Closed-form bounds for a C₂₁H₁₅ radical with four hexagons in the Hubbard model

The molecule is C₂₁H₁₅, with the SMILES [CH2]c1ccc2cc3cccc(-c4ccccc4)c3cc2c1. Its 21 carbons, numbered in that order, have one π orbital each, and the 24 bonds are 1–2–…–17, 18–19–20–21, 2–21, 5–20, 7–18, 11–18 and 12–17. The Hamiltonian is H = −t Σ hᵢⱼ + U Σ nᵢ↑nᵢ↓, where hᵢⱼ = Σσ (c†ᵢσ cⱼσ + h.c.) hops along a bond. Here t = 1 and U = 12, so energies are in units of t.

We bracket E₀, the lowest energy of this finite lattice model with 21 π electrons, from the bond graph and its spectrum. Working figures are rounded, while bounds come from interval arithmetic.

Bounds are rounded outwards (lower ones down, upper ones up), and working figures to the nearest. Gaps and percentages come from the printed bounds.

The graph is bipartite, with the 11 atoms 1, 3, 5, 7, 9, 11, 13, 15, 17, 19 and 21 on one sublattice and 10 on the other, so by Lieb's theorem the ground state has spin 1/2. Its adjacency matrix A has one zero eigenvalue, and the others are ±x, where y = x² solves y¹⁰ − 24y⁹ + 242y⁸ − … + 139 = 0. So x = 2.4772, 2.2077, 1.9612, 1.5808, 1.4476, 1.2365, 1.0741, 1, 0.8193 and 0.4415. Dropping the repulsion gives E₀ ≥ −2Σx ≥ −28.492.

Langer and Mattis's bound splits H − 63 by spin, into two copies of Tσ + 3Σsᵢ(nᵢσ − ½), where Tσ is one spin's hopping and sᵢ = 2nᵢ,−σ − 1 = ±1 is conserved. With s the diagonal matrix of those signs, each is at least −½tr√(A² + 9 − 3(As + sA)). Changing sign on one sublattice reverses only the last term, so by concavity it can be dropped:
E₀ ≥ 63 − tr√(A² + 9) ≈ 63 − 2(3.8906 + 3.7248 + 3.5842 + 3.3910 + 3.3310 + 3.2448 + 3.1865 + 3.1623 + 3.1099 + 3.0323) − 3 = −7.3148, and the certified bound is E₀ ≥ −7.315.

Counting closed walks avoids the eigenvalues. From tr A² = 48, Jensen's inequality gives E₀ ≥ 63 − 21√(16/7 + 9) ≥ −7.548. The graph has 24 bonds, 34 two-bond paths, 47 three-bond paths, seven three-armed stars and four 6-cycles, so tr A⁴ = 2×24 + 4×34 = 184 and tr A⁶ = 2×24 + 12×34 + 6×47 + 12×7 + 12×4 = 870. The Gauss rule with these moments of y = x² has nodes at the roots of 60y² − 363y + 304, 1.004 and 5.046, with weights 14.341 and 6.659. It can only overestimate √(y + 9), whose fourth derivative is negative, so E₀ ≥ −7.316, which recovers 99.6% of the 0.233 that Jensen lost.

For upper bounds, let the two spins fill the negative levels of −A with opposite staggered potentials ±Δ. At Δ = 5.8, with ω = √(x² + Δ²), each eigenvalue ±x contributes −x²/ω to the hopping energy and Δ/ω to the total staggered moment.

x | eigenvalues | ω | x²/ω | Δ/ω
2.4772 | 2 | 6.307 | 0.973 | 0.920
2.2077 | 2 | 6.206 | 0.785 | 0.935
1.9612 | 2 | 6.123 | 0.628 | 0.947
1.5808 | 2 | 6.012 | 0.416 | 0.965
1.4476 | 2 | 5.978 | 0.351 | 0.970
1.2365 | 2 | 5.930 | 0.258 | 0.978
1.0741 | 2 | 5.899 | 0.196 | 0.983
1.0000 | 2 | 5.886 | 0.170 | 0.985
0.8193 | 2 | 5.858 | 0.115 | 0.990
0.4415 | 2 | 5.817 | 0.034 | 0.997
0.0000 | 1 | 5.800 | 0.000 | 1.000

The hopping energy is −7.852, and the moment per atom is m = 0.9686. Each atom's double occupancy is (1 − mᵢ²)/4, and uneven moments only lower the total, so this spin-density wave's repulsion is at most 63(1 − m²) ≈ 3.894, and E₀ ≤ −3.957. A self-consistent unrestricted determinant reaches −3.961, with |n↑ − n↓| = 0.99 (1), 0.97 (3, 4, 6, 8, 9, 10, 13, 14, 15, 16, 17, 19, 21) and 0.96 (2, 5, 7, 11, 12, 18, 20) on the atoms in brackets.

A product of singlets puts the six-electron ground state on the hexagons {2, 3, 4, 5, 20, 21}, {7, 8, 9, 10, 11, 18} and {12, 13, 14, 15, 16, 17} (at most −1.3998 each), and leaves one electron on each of atoms 1, 6 and 19. The other six bonds average to zero, so E₀ ≤ −4.199.

With the product of singlets, −7.315 ≤ E₀ ≤ −4.199, a gap of 74% of that state's binding energy from separate atoms. The ground state is also a trial state at any other U′, with energy E₀ + (U′ − 12)D, where D = Σ⟨nᵢ↑nᵢ↓⟩. Langer and Mattis's bound is −12.325 at U′ = 6 and −2.533 at U′ = 37.5, so (−2.533 + 4.199)/25.5 ≤ D ≤ (−4.199 + 12.325)/6. The mean double occupancy D/21 therefore lies between 0.003 and 0.065.